Ternary alloy on the chain: how to share the energy among clusters

The infinite chain has a site at every integer x, and R is the distance between two sites. Each site holds an atom X, Y or Z. An X or Y has the energy −μ, and a pair of them has V, labelled by its symmetry class and species. Z has no energy.

class | R² | example | pairs per site
1 | 1 | 0 to 1 | 1
2 | 4 | 0 to 2 | 1

Bound the ground-state energy per site, E₀, for (V₁_XX, V₁_YY, V₁_XY, V₂_XX, V₂_YY, V₂_XY, μ_X, μ_Y) = (6, 4, 2, 1, 2, −2, 4, 4), (3, 2, 1, −1, 1, 1, 1, 3) and (10, 4, −3, 4, 8, −1, 7, 4).

Lower bounds given as decimals are rounded down. Gaps come from the printed bounds.

With θ and P the fractions of sites and of ordered pairs that hold those species, the energy per site is E = V₁_XX P₁_XX + V₁_YY P₁_YY + 2V₁_XY P₁_XY + V₂_XX P₂_XX + V₂_YY P₂_YY + 2V₂_XY P₂_XY − μ_X θ_X − μ_Y θ_Y. If a cluster's energy ε averages to E over its symmetry images, then E₀ ≥ min ε. Equal shares divide each coefficient by the number of such terms in the cluster. Optimized shares, from a linear program, move weight between terms that are congruent under the lattice's symmetries. Consistent marginals also allow differences of congruent products that are not in H, which average to zero too. Every bound is checked exactly on all states. The clusters need not be nested, and a site's letter also stands for its value.

sites | cluster | terms in θ_X, θ_Y, P₁_XX, P₁_YY, P₁_XY, P₂_XX, P₂_YY, P₂_XY | states up to symmetry
3 | a at 0, b at 1, c at 2 | 3, 3, 2, 2, 4, 1, 1, 2 | 18
4 | a at −1, b at 0, c at 1, d at 2 | 4, 4, 3, 3, 6, 2, 2, 4 | 45
5 | a at −1, b at 0, c at 1, d at 2, e at 3 | 5, 5, 4, 4, 8, 3, 3, 6 | 135
7 | a at −2, b at −1, c at 0, d at 1, e at 2, f at 3, g at 4 | 7, 7, 6, 6, 12, 5, 5, 10 | 1134

The 3-site cluster can be checked by hand. The table below lists its states up to symmetry, with their sums of the terms in θ_X, θ_Y, P₁_XX, P₁_YY, P₁_XY, P₂_XX, P₂_YY, P₂_XY, and their energies.
For (6, 4, 2, 1, 2, −2, 4, 4), equal shares for (θ_X, θ_Y, P₁_XX, P₁_YY, P₁_XY, P₂_XX, P₂_YY, P₂_XY) are (−4/3, −4/3, 3, 2, 1, 1, 2, −2), which gives ε₁ ≥ −14/3. Adding (5/6)(aˣ + cˣ) − (5/3)bˣ + (5/6)(aʸ + cʸ) − (5/3)bʸ (aˣ is 1 if a holds X, and otherwise 0), which averages to 0, gives ε₁′ ≥ −3.
For (3, 2, 1, −1, 1, 1, 1, 3), equal shares are (−1/3, −1, 3/2, 1, 1/2, −1, 1, 1), which gives ε₂ ≥ −5/3. Adding (5/24)(aˣ + cˣ) − (5/12)bˣ, which averages to 0, gives ε₂′ ≥ −5/4.
For (10, 4, −3, 4, 8, −1, 7, 4), equal shares are (−7/3, −4/3, 5, 2, −3/2, 4, 8, −1), which gives ε₃ ≥ −11/2. Adding −(2/3)(aˣ + cˣ) + (4/3)bˣ + (1/3)(aʸ + cʸ) − (2/3)bʸ − (3/2)(aʸbˣ + bˣcʸ) + (3/2)(aˣbʸ + bʸcˣ), which averages to 0, gives ε₃′ ≥ −5.

abc | sums of its terms | 3ε₁ | 2ε₁′ | 6ε₂ | 8ε₂′ | 6ε₃ | ε₃′
ZZZ | 0, 0, 0, 0, 0, 0, 0, 0 | 0 | 0 | 0 | 0 | 0 | 0
ZZX | 1, 0, 0, 0, 0, 0, 0, 0 | −4 | −1 | −2 | −1 | −14 | −3
ZZY | 0, 1, 0, 0, 0, 0, 0, 0 | −4 | −1 | −6 | −8 | −8 | −1
ZXZ | 1, 0, 0, 0, 0, 0, 0, 0 | −4 | −6 | −2 | −6 | −14 | −1
ZXX | 2, 0, 1, 0, 0, 0, 0, 0 | 1 | −1 | 5 | 5 | 2 | 1
ZXY | 1, 1, 0, 0, 1, 0, 0, 0 | −5 | −5 | −5 | −10 | −31 | −5
ZYZ | 0, 1, 0, 0, 0, 0, 0, 0 | −4 | −6 | −6 | −8 | −8 | −2
ZYX | 1, 1, 0, 0, 1, 0, 0, 0 | −5 | −5 | −5 | −5 | −31 | −5
ZYY | 0, 2, 0, 1, 0, 0, 0, 0 | −2 | −3 | −6 | −8 | −4 | −1
XZX | 2, 0, 0, 0, 0, 1, 0, 0 | −5 | 0 | −10 | −10 | −4 | −2
XZY | 1, 1, 0, 0, 0, 0, 0, 1 | −14 | −6 | −2 | −1 | −28 | −5
XXX | 3, 0, 2, 0, 0, 1, 0, 0 | 9 | 6 | 6 | 8 | 42 | 7
XXY | 2, 1, 1, 0, 1, 0, 0, 1 | −6 | −4 | 8 | 9 | −21 | −4
XYX | 2, 1, 0, 0, 2, 1, 0, 0 | −3 | −2 | −10 | −10 | −30 | −4
XYY | 1, 2, 0, 1, 1, 0, 0, 1 | −9 | −6 | 1 | 3 | −33 | −5
YZY | 0, 2, 0, 0, 0, 0, 1, 0 | −2 | 2 | −6 | −8 | 32 | 6
YXY | 1, 2, 0, 0, 2, 0, 1, 0 | 0 | 0 | −2 | −6 | 0 | −1
YYY | 0, 3, 0, 2, 0, 0, 1, 0 | 6 | 4 | 0 | 0 | 48 | 8

For (6, 4, 2, 1, 2, −2, 4, 4), take species Y where x ≡ 0 mod 4; species X for 2; otherwise species Z (4-site cell). Its moments (θ_X, θ_Y, P₁_XX, P₁_YY, P₁_XY, P₂_XX, P₂_YY, P₂_XY) are (1/4, 1/4, 0, 0, 0, 0, 0, 1/4), so E₀ ≤ −3. The table gives a lowest state of each cluster under equal shares, and its lower bounds. Gaps, in brackets, are relative to the ordering energy (a uniformly random configuration’s energy minus this one’s), −11/9 + 3 = 16/9. Consistent marginals gain nothing over optimized shares on these clusters.

sites | lowest state | equal | optimized
3 | XZY | −14/3 (94%) | −3
4 | XZYX | −10/3 (19%) | −3
5 | XZYZX | −56/15 (41%) | −3
7 | XZYZXZY | −122/35 (27%) | −3

So E₀ = −3. On 3 sites equal shares pick XZY, which, averaged over the cluster's symmetries, gives ⟨bʸ⟩ = 0 but ⟨aʸ⟩ = 1/2, although these are congruent.

For (3, 2, 1, −1, 1, 1, 1, 3), take species Y where x ≡ 0 mod 4; species Z for 2; otherwise species X (4-site cell). Its moments are (1/2, 1/4, 0, 0, 1/4, 1/2, 0, 0), so E₀ ≤ −5/4. Gaps, in brackets, are relative to the ordering energy, −1/3 + 5/4 = 11/12. Consistent marginals gain nothing over optimized shares on these clusters.

sites | lowest state | equal | optimized
3 | XZX | −5/3 (45%) | −5/4
4 | YZZY | −3/2 (27%) | −5/4
5 | YXZXY | −43/30 (20%) | −5/4
7 | XYXZXYX | −143/105 (12%) | −5/4

So E₀ = −5/4. On 3 sites equal shares pick XZX, which gives ⟨bˣ⟩ = 0 but ⟨aˣ⟩ = 1.

For (10, 4, −3, 4, 8, −1, 7, 4), take species Y where x ≡ 0 mod 3; species X for 1; otherwise species Z (3-site cell). Its moments are (1/3, 1/3, 0, 0, 1/6, 0, 0, 1/6), so E₀ ≤ −5. Gaps, in brackets, are relative to the ordering energy, −5/3 + 5 = 10/3. Consistent marginals gain nothing over optimized shares on these clusters.

sites | lowest state | equal | optimized
3 | XYY | −11/2 (15%) | −5
4 | XYYX | −43/6 (65%) | −5
5 | XYZXY | −187/30 (37%) | −5
7 | XYZXYYX | −6.148 (34%) | −5

So E₀ = −5. On 3 sites equal shares pick XYY, which gives ⟨aˣbʸ⟩ = 1/2 but ⟨aʸbˣ⟩ = 0.

The linear programs for the two largest clusters took 0.06 s on 5 sites and 0.7 s on 7 sites.